37 electrons in a two-dimensional parabolic dot

N = 37 electrons have H = Σ½(pᵢ² + rᵢ²) + ΣV(rᵢⱼ) on ℝ², in oscillator units, with V = 2/r for each of 666 pair distances r. The ratio of the oscillator length to the effective Bohr radius is thus 2. E is the ground-state energy.

Bounds are rounded outwards (lower ones down, upper ones up), and the constants in the tangent and Onsager bounds in the safe direction. Gaps come from the printed numbers.

Filling shells gives 2 × 1 + 4 × 2 + 6 × 3 + 8 × 4 + 10 × 5 + 7 × 6 = 152 for V = 0, of which 151 is internal. Keeping fractions x of the internal kinetic energy and y of the trap leaves 151√(xy).

Tangent: convexity in r² gives 1/r ≥ 3/(2 × 4.5) − r²/(2 × 4.5³). Over 666 pairs that uses 37 × 2/4.5³ ≤ 0.81208 of the trap, so E ≥ 1 + 151√0.18792 + 1998/4.5, at least 510.45.

Pairs: give them 0.2 of the kinetic energy and 0.87 of the trap, as 0.4p²/37 + 0.87r²/74 + 2/r each. Its levels are certified to be at least 0.7016 if even and 0.7022 if odd, and the Young diagram [2¹⁸,1] allows the most even pairs, (666 − 306)/2 = 180. So E ≥ 1 + 151√(0.8 × 0.13) + 180 × 0.7016 + 486 × 0.7022 ≥ 517.25. Giving them everything, as Hall and Post do, yields 509.46.

Onsager: centre a countercharge 37 on the centre of mass, ρ = 0, with surface density ∝ √(5.85² − ρ²). In the plane its potential is at least 27.75π(1 − ρ²/68.445)/5.85, and its self-energy is 410.7π/5.85. Spreading each electron on a sphere of radius 5.85/√111 costs at most √111/5.85. As field energy is positive, ΣV + 0.87092 × ½Σρᵢ² ≥ 2 × (330.833 − 66.636) up to rounding, so E ≥ 1 + 151√0.12908 + 528.394, at least 583.64.

From above, average the C(12, 7) determinants of least quanta at internal frequency Ω. By relative quanta q, with 1/r in units of √(πΩ/2):
q | pairs | ⟨1/r⟩ | product
0 | 41.475 | 1 | 41.475
1 | 163.587 | 1/2 | 81.794
2 | 57.800 | 1/2 | 28.900
3 | 159.085 | 3/8 | 59.657
4 | 45.094 | 3/8 | 16.910
5 | 105.098 | 5/16 | 32.843
6 | 25.149 | 5/16 | 7.859
7 | 48.085 | 35/128 | 13.148
8 | 8.804 | 35/128 | 2.407
9 | 10.962 | 63/256 | 2.698
10 | 0.861 | 63/256 | 0.212
The sum is 287.903, so the energy is 1 + 75.5(Ω + 1/Ω) + 721.666√Ω, and Ω = 0.33 gives E ≤ 669.27.

Relative to the shift 669.27 − 152, the gaps are 31% for the tangent, 29% for pairs and 17% for Onsager, so 583.64 ≤ E ≤ 669.27.

For other N:
N | free | tangent point | tangent bound | radius | Onsager | Ω | upper
18 | 52 | 3.6 | 152.87 | 4.75 | 161.45 | 0.37 | 196.85
36 | 146 | 4.45 | 487.73 | 5.8 | 556.16 | 0.33 | 639.01
38 | 158 | 4.5 | 533.62 | 5.9 | 611.65 | 0.33 | 700.06
74 | 426 | 5.55 | 1616.73 | 7.3 | 1956.67 | 0.29 | 2153.33